Delsarte–Yudin bounds for 37 particles on the sphere S² with the flat-topped repulsion exp(−(r/0.8)⁸)

N = 37 classical particles lie on the unit sphere in ℝ³, and r is the chord between two. The energy E sums exp(−(r/0.8)⁸) over all 666 pairs, and E₀ is its minimum. Particles may coincide.

Bounds are rounded outwards (lower ones down, upper ones up). Gaps and the slack on the trial come from the printed bounds, and shares of the slack are rounded so that they add up.

Write exp(−(r/0.8)⁸) as f(t), with t = x·y = 1 − r²/2. The zonal polynomials of S² are P₁ = t, P₂ = (3t² − 1)/2, P₃ = (5t³ − 3t)/2, P₄ = (35t⁴ − 30t² + 3)/8, P₅ = (63t⁵ − 70t³ + 15t)/8, … By the addition theorem, each structure factor S_k = 1 + (2/37) Σ_pairs P_k(t) is a sum of squares. For h = Σ c_k P_k,
E = 684.5 c₀ − 18.5 h(1) + Σ_pairs (f − h) + 18.5 Σ_(k≥1) c_k S_k,
so E₀ ≥ 684.5 c₀ − 18.5 h(1) if h ≤ f and c₁, c₂, … ≥ 0. Numerically f = 0.145 + 0.367 P₁ + 0.422 P₂ + 0.303 P₃ + 0.0883 P₄ − 0.104 P₅ − 0.189 P₆ − 0.151 P₇ + … The negative P₅ term rules out h = f.

Linear programs find h, and interval arithmetic proves h ≤ f. The dual optimum (uncertified) gives a particle w partners at each contact point t, and its first negative S_k shows the least degree worth trying next. Up to degree 2 nothing beats h = 0 noticeably.
degree | t (w) with w ≥ 0.01 | f(t) | lower bound | next S_k ≤ −0.002 (k ≤ 30) | seconds
3 | −0.591 (17.9), 0.53 (18.1) | <10⁻¹², 0.01 | 3.1 | S₄ = −12 | 0.05
4 | −1 (3.7), −0.36 (17.2), 0.555 (14), 1 (1.1) | <10⁻¹², <10⁻¹², 0.024, 1 | 26.3 | S₅ = −7.6 | 0.04
5 | −0.844 (7.3), −0.239 (14.2), 0.539 (13), 1 (1.5) | <10⁻¹², <10⁻¹², 0.013, 1 | 31.92 | S₈ = −0.53 | 0.04
8 | −1 (0.11), −0.838 (7.3), −0.235 (14.1), 0.541 (12.9), 1 (1.5) | <10⁻¹², <10⁻¹², <10⁻¹², 0.015, 1 | 31.94 | S₉ = −3.1 | 0.04
11 | −0.863 (6.4), −0.397 (6.6), −0.148 (8.6), 0.542 (12.8), 1 (1.6) | <10⁻¹², <10⁻¹², <10⁻¹², 0.015, 1 | 32.32 | S₁₆ = −0.40 | 0.05
16 | −0.866 (6.3), −0.706 (0.25), −0.39 (6.8), −0.144 (8.3), 0.541 (12.8), 1 (1.6) | <10⁻¹², <10⁻¹², <10⁻¹², <10⁻¹², 0.015, 1 | 32.33 | S₂₃ = −0.32 | 0.06
30 | −0.866 (6.3), …, −0.383 (6.7), −0.143 (8.2), 0.541 (12.8), 1 (1.6) | <10⁻¹², …, <10⁻¹², <10⁻¹², 0.015, 1 | 32.33 | – | 0.1

The best of 300 descents puts the particles on 13 sites, to within r = 0.02: 11 sites holding 3 and 2 sites holding 2. Between sites t runs from −0.996 to 0.606. Its S_k start 0.23, 0.021, 0.040, 0.012, 0.84, 9.1, 5.6. Its verified energy gives 32.33 ≤ E₀ ≤ 37.63. Relative to the upper bound, the gap is 92% at degree 3, 30% at 4, 15% at 5, 15% at 8, 14% at 11, 14% at 16 and 14% at 30.

A short certificate is exactly
h = 0.0734 + 0.207 P₁ + 0.274 P₂ + 0.247 P₃ + 0.148 P₄ + 0.05 P₅,
with h ≤ f proved on 16 subintervals. It has h(1) = 0.9994 against f(1) = 1, so E₀ ≥ 31.75. Its slack on the trial is 5.88. From unrounded values, the S_k supply 33.4% of that, including S₁ (14.7%), S₃ (3.1%) and S₅ (13.2%). The table shares out the rest, assigning the trial's pairs to the nearest local minimum of f − h.
t | P₁, P₂, P₃, P₄, P₅ | f | h | pairs | share of slack
−0.844 | −0.844, 0.569, −0.237, −0.076, 0.306 | <10⁻¹² | −0.0001 | 126 | 6.6%
−0.234 | −0.234, −0.418, 0.319, 0.183, −0.332 | <10⁻¹² | −0.0003 | 240 | 9.5%
0.539 | 0.539, −0.064, −0.417, −0.345, −0.001 | 0.0135 | 0.0132 | 265 | 50.1%
1 | 1, 1, 1, 1, 1 | 1.0000 | 0.9994 | 35 | 0.4%

The same h gives E₀ ≥ 0.0367N² − 0.4997N for every N.
N | lower | trial's sites × occupancy | upper
35 | 27.46 | 7×3 + 7×2 | 32.68
36 | 29.57 | 8×3 + 6×2 | 34.87
37 | 31.75 | 11×3 + 2×2 | 37.63
38 | 34.00 | 12×3 + 1×2 | 39.95
39 | 36.33 | 2×4 + 9×3 + 2×2 | 43.79

Must particles come close? If all pairs have r ≥ r₀, h ≤ f is only needed there, and degree 30 gives E ≥ 32.55 for r₀ = 0.05, E ≥ 33.97 for r₀ = 0.1 and E ≥ 39.60 for r₀ = 0.2. The last exceeds the upper bound, so every ground state has a pair with r < 0.2.